Using the spin of an open shell in a 2-RDM bound: 8 electrons in 6 orbitals of SeO at 1.90 Å

SeO, with its nuclei 1.90 Å apart along z. We keep 8 electrons in 6 atom-centred combinations of ROHF/def2-SVP orbitals of the triplet, and freeze the other 34. They are 1 = sp(Se→O), 2 = sp(O→Se), 3 = px(Se), 4 = px(O), 5 = py(Se), 6 = py(O).

H = Σ h_pq E_pq + ½ Σ (pq|rs)(E_pq E_rs − δ_qr E_ps), where E_pq = a_p†a_q + b_p†b_q, and a and b annihilate up and down electrons. Our bounds are for this finite model, defined by these rounded integrals, with h_pq = h_qp, (pq|rs) = (qp|rs) = (rs|pq) and all others zero. All energies are in millihartree.
h11 = −2944, h22 = −4301, h33 = −2570, h44 = −3912, h55 = −2570, h66 = −3912, h12 = −294, h34 = −56, h56 = −56
(11|11) = 481, (11|22) = 376, (11|33) = 398, (11|44) = 320, (11|55) = 398, (11|66) = 320, (22|22) = 910, (22|33) = 275, (22|44) = 734, (22|55) = 275, (22|66) = 734, (33|33) = 435, (33|44) = 250, (33|55) = 385, (33|66) = 247, (44|44) = 771, (44|55) = 247, (44|66) = 695, (55|55) = 435, (55|66) = 250, (66|66) = 771
(12|12) = 14, (13|13) = 31, (14|14) = 5, (15|15) = 31, (16|16) = 5, (23|23) = 1, (24|24) = 56, (25|25) = 1, (26|26) = 56, (34|34) = 2, (35|35) = 25, (46|46) = 38, (56|56) = 2
(11|12) = 29, (11|34) = 5, (11|56) = 5, (22|12) = 7, (22|34) = 1, (22|56) = 1, (33|12) = 10, (33|34) = −2, (33|56) = −2, (44|12) = −4, (44|34) = −3, (44|56) = −3, (55|12) = 10, (55|34) = −2, (55|56) = −2, (66|12) = −4, (66|34) = −3, (66|56) = −3
(12|34) = 4, (12|56) = 4, (13|14) = 7, (13|24) = 8, (14|23) = 1, (14|24) = 3, (15|16) = 7, (15|26) = 8, (16|25) = 1, (16|26) = 3, (23|24) = 2, (25|26) = 2, (34|56) = 2, (35|46) = 2

How cheaply can we narrow the window on the energy E of the lowest triplet, and how much comes from its spin alone? The variational 2-RDM (two-electron reduced density matrix) lower bound, or bootstrap, is a semidefinite program. Its unknowns are the one- and two-body moments (expectation values), and it minimizes ⟨H⟩ under conditions that the true state meets. The moments that it finds, the minimizer, need not be those of any state. They can be taken real, and averaged over spin rotations and the changes of orbitals' signs that leave H unchanged. For an open shell, averaging over rotations makes the program smaller but the bound weaker. We start with the sum rules ⟨N⟩ = 8, ⟨E_pq N⟩ = 8⟨E_pq⟩ and ⟨S²⟩ = 2, and with ⟨O†O⟩ ≥ 0 for every O that removes two electrons (the P condition), adds two (Q) or moves one (G). Our plan from the start is to take the state with Sz = S in place of the average over rotations. In the first step we compare that with some cheap conditions, and then we set a target for the gap. At each later step we try further conditions, going on to larger ones, up to a limit, if none gains much. We shortlist them by their results, and from that list keep the cheapest that meets the target, or else the cheapest that gains at least half as much as the best.

For orbital 1, say, α1 = a1†a1, β1 = b1†b1, α1′ = 1 − α1, n1 = E11, q1 = n1 − 1, and S1 is its spin. A configuration lists the number of electrons in each orbital. The upper bound comes from a trial state, here the lowest triplet eigenvector, at −16246.10. Its main configurations, with their weights rounded down, are 111221 20.0%, 112112 20.0%, 021221 14.2%, 022112 14.2%, 111212 11.7%, 022121 5.2%. Numbers are computed in floating point unless they are called proved. Proved bounds are rounded outwards. Unproved energies and gains can be off by 1 in their last digit, as we round them so that they add up. Working uses the printed numbers, an expectation value given without working uses the unrounded moments, and a 0 may be a small number rounded.

Step 1. P, Q and G give −16255.52, which leaves a gap of 9.42. We show a few of the moments, rounded, in units of 10⁻⁴. We mostly pick ones that differ a lot from the trial state's, or that a test below depends on.
moment | meaning | trial state | minimizer
S1·S2 | spin correlation of sp(Se→O) and sp(O→Se) | −4052 | −4171
S1·S3 | spin correlation of sp(Se→O) and px(Se) | 41 | 259
S1·S4 | spin correlation of sp(Se→O) and px(O) | −137 | −353
S1·S5 | spin correlation of sp(Se→O) and py(Se) | 41 | 259
S1·S6 | spin correlation of sp(Se→O) and py(O) | −137 | −353
E31² | a pair from sp(Se→O) to px(Se) | −202 | −559
E51² | a pair from sp(Se→O) to py(Se) | −202 | −559
Against the trial state, the minimizer changes the terms of H that move no electrons by −17.6. Among the others, it saves most on moving a pair from sp(Se→O) to px(Se) (−1.1), then a pair from sp(Se→O) to py(Se) (−1.1), then a pair from sp(O→Se) to px(O) (−0.5).

To find the numbered tests, we scan thousands of simple inequalities at the minimizer, and pick a few that it breaks, favouring short ones with a large estimated gain.

Erdahl's T2 condition is ⟨O†O + OO†⟩ ≥ 0 for any sum O of products of a creator followed by two annihilators. The three-body terms cancel.
(1) This tests the amplitude for moving a pair from sp(Se→O) to px(Se) with the T2 operators u = a3†a1a2, v = b1†a2b3 and w = b3†b1a2, writing (u,v) for ⟨u†v + vu†⟩.
(u,u) = ⟨α1α2α3′ + α1′α2′α3⟩ = ⟨α3 + α1α2 − α1α3 − α2α3⟩ = 7195 + 77 − 2617 − 4644 = 11
(v,v) = ⟨β1′α2β3 + β1α2′β3′⟩ = ⟨β1 − β1α2 − β1β3 + α2β3⟩ = 3704 − 2858 − 2617 + 4775 = 3004
(w,w) = ⟨β1α2β3′ + β1′α2′β3⟩ = ⟨β3 + β1α2 − β1β3 − α2β3⟩ = 7195 + 2858 − 2617 − 4775 = 2661
(u,v) = ⟨−a3†b3†b1a1⟩ = 280
(u,w) = ⟨a1†b3†b1a3⟩ = −173
(v,w) = 0
For O = 19u − 2v + w, (O,O) = 361(11) + 4(3004) + 2661 − 76(280) + 38(−173) − 4(0) = −9206, which is impossible. The trial state gives 13269.

T1 is like T2, but for products of three annihilators. Braces limit O to some orbitals. Three sets in braces give the orbitals for each of O's three factors. Doublet or quartet limits O to that spin. We can ask that a few orbitals have a positive reduced density matrix, with only the electron numbers and spins that the other orbitals can complete. Its higher moments are new unknowns, shared with any other condition on those orbitals.
A condition's cost is its number of Lagrange multipliers: one for an equation or inequality, and r(r + 1)/2 for each spin block with r rows, which makes 2034 for P, Q and G. Its least eigenvalue is that of its matrix at the current minimizer, in the moments' units, with a row for each distinct product of operators. Its gain is the rise in the bound when we add it and solve again. A density matrix has a row for each allowed state. Higher moments are chosen to make the least eigenvalue as large as possible, even where kept conditions share them.
Instead of averaging over rotations, we can take the member |ψ⟩ of the multiplet with Sz = S. Its up and down moments are then separate unknowns, the sum rules say that N↑ − 5, N↓ − 3 and S₊ = Σ a_p†b_p annihilate it, and each block has one change in Sz instead of one spin.
To search for good orbitals for a type of condition, we estimate the gains of many choices, solve with up to three of the most promising, and list the best. Other candidates may just take the orbitals of a numbered test. In all we solve with 12 conditions, and list 7.
condition | cost | least eigenvalue | gain
(1) with any coefficients | 6 | −26 | 0.02
doublet T1 on {1,2,5,6} | 210 | −34 | 0.07
T2 on {1,2,3} | 423 | −60 | 0.18
density matrix of {1,2,3,5} | 426 | −5.6 | 2.99
T2 on {5,6}†{1,2,3}{1,3,4} | 484 | −68 | 0.61
T1 on {1,2,3,5,6} | 875 | −64 | 0.25
P, Q and G for Sz = S | 5772 | – | 5.10
Taking Sz = S gains most in this table, but we put a low cap on the others' cost. Adding all of T1 instead would gain 0.64 at a cost of 2695. As planned, we take Sz = S from now on, and the gap falls to 4.32. We set a target of 0.5.

Step 2.
moment | meaning | trial state | minimizer
α1 − β1 | spin density of sp(Se→O) | −166 | −133
α3 − β3 | spin density of px(Se) | 5553 | 5532
S1·S2 | spin correlation of sp(Se→O) and sp(O→Se) | −4052 | −4087
S1·S3 | spin correlation of sp(Se→O) and px(Se) | 41 | 61
E31² | a pair from sp(Se→O) to px(Se) | −202 | −264

The negative eigenvalues of the whole T1 matrix, over spin orbitals, add up to −460 in those units, with most weight on products of the orbitals 235 (12%), 146 (11%), 112 (5%) and 124 (5%). Those of T2 add up to −2734, led by 2†46 (3%), 1†35 (3%), 1†12 (2%) and 3†16 (2%).

(2) This tests the spins and occupations of sp(Se→O), sp(O→Se) and px(O) with the T2 operators u = a1†b1b2, v = a4†b2b4 and w = a6†b2b6.
(u,u) = ⟨α1′β1β2 + α1β1′β2′⟩ = ⟨α1 − α1β1 − α1β2 + β1β2⟩ = 3584 − 899 − 2686 + 4 = 3
(v,v) = ⟨β2α4′β4 + β2′α4β4′⟩ = ⟨α4 − β2α4 + β2β4 − α4β4⟩ = 9974 − 6272 + 3228 − 5531 = 1399
(w,w) = ⟨β2α6′β6 + β2′α6β6′⟩ = ⟨α6 − β2α6 + β2β6 − α6β6⟩ = 9974 − 6272 + 3228 − 5531 = 1399
(u,v) = ⟨a1†b4†b1a4⟩ = 123
(u,w) = ⟨a1†b6†b1a6⟩ = 123
(v,w) = ⟨−a4†b6†b4a6⟩ = 2
For O = 13u − v − w, (O,O) = 169(3) + 1399 + 1399 − 26(123) − 26(123) + 2(2) = −3087, which is impossible. The trial state gives 1364. Mixing in 3087/4451 ≈ 69% of the trial state would repair it, so alone it can close at most that much of the gap.

T2′ extends T2 by letting each of its two squares add its own single annihilators, on any of the same orbitals, to O. Spin-resolved P, Q and G count only the part of O|ψ⟩ whose spin equals its Sz = M ≥ 0. With O′ = [S₊, O] and O″ = [S₊, O′], its squared norm is ⟨O†O⟩ − ⟨O′†O′⟩/(2M + 2) + ⟨O″†O″⟩/(2(2M + 2)(2M + 3)).
We solve with 30 conditions, and list 12. From a long list like this one we also drop some at random, but never the best of all.
condition | cost | least eigenvalue | gain
(2) alone | 1 | – | 0.22
(2) with any coefficients | 6 | −18 | 0.22
T2 on {1,2} | 116 | 3.5 | 0.00
spin-resolved P | 906 | 0 | 0.00
spin-resolved Q | 906 | −6.1 | 0.05
T2′ on {5,6}†{1,2,4}{1,2,4} | 1232 | −25 | 0.10
T2′ on {1,2,6} | 1896 | −9.2 | 0.05
T1 on {1,2,3,5,6} | 2660 | −27 | 0.43
spin-resolved G | 3960 | −42 | 0.41
all of T1 | 8610 | −38 | 1.35
T2′ on {1,2,3,5} | 9912 | −21 | 1.01
T2′ on {1,2,3,4,5,6}†{1,2,3}{1,2,3,4} | 20514 | −41 | 0.62
We keep all of T1, and the gap falls to 2.97.

Step 3.
moment | meaning | trial state | minimizer
α1 − β1 | spin density of sp(Se→O) | −166 | −140
α2 − β2 | spin density of sp(O→Se) | 212 | 194
S1·S4 | spin correlation of sp(Se→O) and px(O) | −137 | −121
S1·S6 | spin correlation of sp(Se→O) and py(O) | −137 | −121
E21² | a pair from sp(Se→O) to sp(O→Se) | 3094 | 2955

The negative eigenvalues of T2 add up to −467, led by 2†12 (4%), 1†12 (4%), 3†34 (3%) and 5†56 (3%).

We solve with 8 conditions, and list 7.
condition | cost | least eigenvalue | gain
density matrix of {1,2,4} | 116 | – | 0.00
spin-resolved P | 906 | 3.3 | 0.00
spin-resolved Q | 906 | −0.08 | 0.00
spin-resolved G | 3960 | −0.78 | 0.01
T2′ on {1,2,4,6} | 9912 | −11 | 0.63
T2′ on {1,2,3,5} | 9912 | −14 | 0.61
T2′ on {1,2,3,4,5,6}†{1,2,3}{1,2,3,5} | 20514 | −25 | 1.88
The last addition has cut the gain of spin-resolved G from 0.41 to 0.01. We keep T2′ on {1,2,3,4,5,6}†{1,2,3}{1,2,3,5}, and the gap falls to 1.09.

Step 4.
moment | meaning | trial state | minimizer
q4q6 | excess electrons in px(O) times excess electrons in py(O) | 1884 | 1820
α5 − β5 | spin density of py(Se) | 5553 | 5530
α6 − β6 | spin density of py(O) | 4424 | 4439
S3·S5 | spin correlation of px(Se) and py(Se) | 475 | 461
E51² | a pair from sp(Se→O) to py(Se) | −202 | −237
Against the trial state, the minimizer changes the terms of H that move no electrons by −2.63. Among the others, it saves most on moving a pair from sp(Se→O) to py(Se) (−0.11), then a pair from sp(O→Se) to px(O) (−0.08).

The negative eigenvalues of T2 add up to −303, led by 3†34 (3%), 5†56 (3%), 5†15 (3%) and 4†34 (3%).

We solve with 11 conditions, and list 9.
condition | cost | least eigenvalue | gain
density matrix of {1,2,4} | 116 | – | 0.01
spin-resolved P | 906 | 5.6 | 0.00
spin-resolved Q | 906 | −0.33 | 0.00
T2 on {1,2,3} | 1422 | 1.3 | 0.00
spin-resolved G | 3960 | −13 | 0.02
T2′ on {1,2,3,4} | 9912 | −2.3 | 0.01
T2 on {2,3,4,5}†{1,2,3,4}{1,2,3,4,5} | 20272 | −11 | 0.06
T2 on {1,2,3,4,6}†{1,2,3,6}{1,2,4,5} | 46520 | −17 | 0.33
T2 on {1,2,3,4,5,6}†{1,2,3,4,5}{1,2,3,4,5} | 47970 | −19 | 0.40
We keep T2 on {1,2,3,4,6}†{1,2,3,6}{1,2,4,5}, and the gap falls to 0.76.

Step 5.
moment | meaning | trial state | minimizer
α1 − β1 | spin density of sp(Se→O) | −166 | −133
α5 − β5 | spin density of py(Se) | 5553 | 5518
S1·S5 | spin correlation of sp(Se→O) and py(Se) | 41 | 51
S2·S5 | spin correlation of sp(O→Se) and py(Se) | −35 | −51
E51² | a pair from sp(Se→O) to py(Se) | −202 | −255

The negative eigenvalues of T2 add up to −149, led by 5†15 (6%), 5†25 (5%), 5†56 (5%) and 4†34 (3%).

condition | cost | least eigenvalue | gain
spin-resolved P | 906 | 7.8 | 0.00
spin-resolved Q | 906 | 0 | 0.00
spin-resolved G | 3960 | −6.9 | 0.01
T2 on {1,2,3,4,5} | 33350 | −6.2 | 0.10
T2′ on {1,2,3,4,5} | 36960 | −12 | 0.22
T2 on {1,2,3,4,5,6}†{1,2,3,4,5}{1,2,3,4,5} | 47970 | −9.3 | 0.17
We keep T2′ on {1,2,3,4,5}, and the gap falls to 0.54.

In one more step we solve with 8 conditions, but the one that we would keep narrows the gap by only 2%. We stop without it.

The bound falls short of the target. All three spin-resolved conditions, in place of our additions, would leave 3.89. Leaving out each addition in turn would lose 0.09, 0.06, 0.16 and 0.22. For comparison, P, Q and G for Sz = S would leave 2.97 with all of T1 at a cost of 8610, or 0.14 with all of T2′ at a cost of 109632.

For the conditions that we kept, the Lagrange multipliers write H as a constant plus terms with nonnegative expectation values (a sum-of-squares certificate, too long to print). Rounding them and the trial state, checking in exact arithmetic and rounding the result outwards proves −16246.65 ≤ E ≤ −16246.10.
Evaluating the certificate in the trial state shows where the remaining gap is, rounded so as to add up: 0.02 in Q, 0.12 in G, 0.05 in all of T1, 0.10 in T2′ on {1,2,3,4,5,6}†{1,2,3}{1,2,3,5}, 0.10 in T2 on {1,2,3,4,6}†{1,2,3,6}{1,2,4,5} and 0.15 in T2′ on {1,2,3,4,5}. The other condition has under 0.01.